8 repelling beads joined by 9 springs into two beads bridged by strands of 3, 3 and 3 springs

Classical beads a to h move in a plane. Each of the springs ab, af, ah, bc, cd, de, dg, ef, gh has the energy r²/2, and each of the 28 pairs of beads adds 1/r², r being their distance. Springs can cross. Enclose the lowest energy E₀.

Bounds are rounded outwards (lower ones down, upper ones up), the best c down, and energies in other dimensions up. Unless stated otherwise, gaps come from the printed bounds.

For any w > 0, 1/r² ≥ m(w) − wr²/2 with m = √(2w), and equality at w = 2/r⁴. Giving each pair a weight w leaves Σ m(w) plus a quadratic form in the positions, with the matrix Ω = L − L(w), where L is the springs' graph Laplacian and L(w) that of the weights. So Ω ⪰ 0 proves E₀ ≥ Σ m(w).

Equal weights. The degrees are 3, 2, 2, 3, 2, 2, 2, 2, and det(λ − L) = λ(λ − 1)²(λ − 3)²(λ − 4)(λ² − 6λ + 6). Its lowest nonzero root, 1, must cover the eigenvalue 8w of L(w), so w = 0.125 and E₀ ≥ 14.00.

Paths. There are 9, 12, 7 pairs at graph distances D = 1, 2, 3. Try w = c/D⁴. By Cauchy–Schwarz a pair's r² is at most D times the sum of r² along a shortest path, so it loads each spring there by c/D³, shared equally among such paths. The loads, divided by c, are
ab af ah cd de dg: 1 + 3/8 + (7/3)/27 = 1.4614
bc ef gh: 1 + 2/8 + (7/3)/27 = 1.3364
Loads up to 1 keep Ω ⪰ 0, so c ≈ 0.6843. The unrounded c gives m ≈ 1.1698, 0.2925, 0.1300 and E₀ ≥ 14.94. Testing Ω directly allows c = 0.7769, for 15.92.

Free weights. E is convex in the Gram matrix of the beads, so its minimum in 7 dimensions is easy to find, and its unrounded distances give the best w, here rounded down.
pairs | D | r | w | m | r in 2D
ab af ah cd de dg | 1 | 1.379 | 0.553 | 1.0517 | 1.08–1.98
bc ef gh | 1 | 1.327 | 0.644 | 1.1349 | 1.35–1.57
ac ae ag bd df dh | 2 | 2.213 | 0.0834 | 0.4084 | 1.24–2.84
bf bh ce cg eg fh | 2 | 2.249 | 0.0781 | 0.3952 | 1.47–3.01
ad | 3 | 2.256 | 0.0772 | 0.3929 | 2.39
be bg cf ch eh fg | 3 | 2.611 | 0.043 | 0.2933 | 1.26–3.29
Ω has the diagonal 1.014, 0.477, 0.477, 1.014, 0.477, 0.477, 0.477, 0.477, and exact elimination finds only the positive pivots 1.01, 0.280, 0.107, 0.004, 0.201, 0.0003, 0.003. So E₀ ≥ 16.68. Weights of 14 digits (<0.01 s) give 16.69, and with the best of 150 descents in 2D,
16.69 ≤ E₀ ≤ 18.73.

Relative to the upper bound, the gap is 25% with equal weights, 20% with paths, 15% with the best c and 11% with free weights. The relaxed optimum spans 3 dimensions (numerically), with Σx² = 5.19, 5.06, 5.06 along its principal axes. The trial has Σx² = 8.84, 7.41. Of the gap, from unrounded values, 10.7% is the quadratic form Ω, and the tangents lose 89.3%, led by the rows of be (25.6%), ab (21.5%) and ac (19.9%). The best energies found in 1D (30.13) and in 3D (16.70) obey the same bound.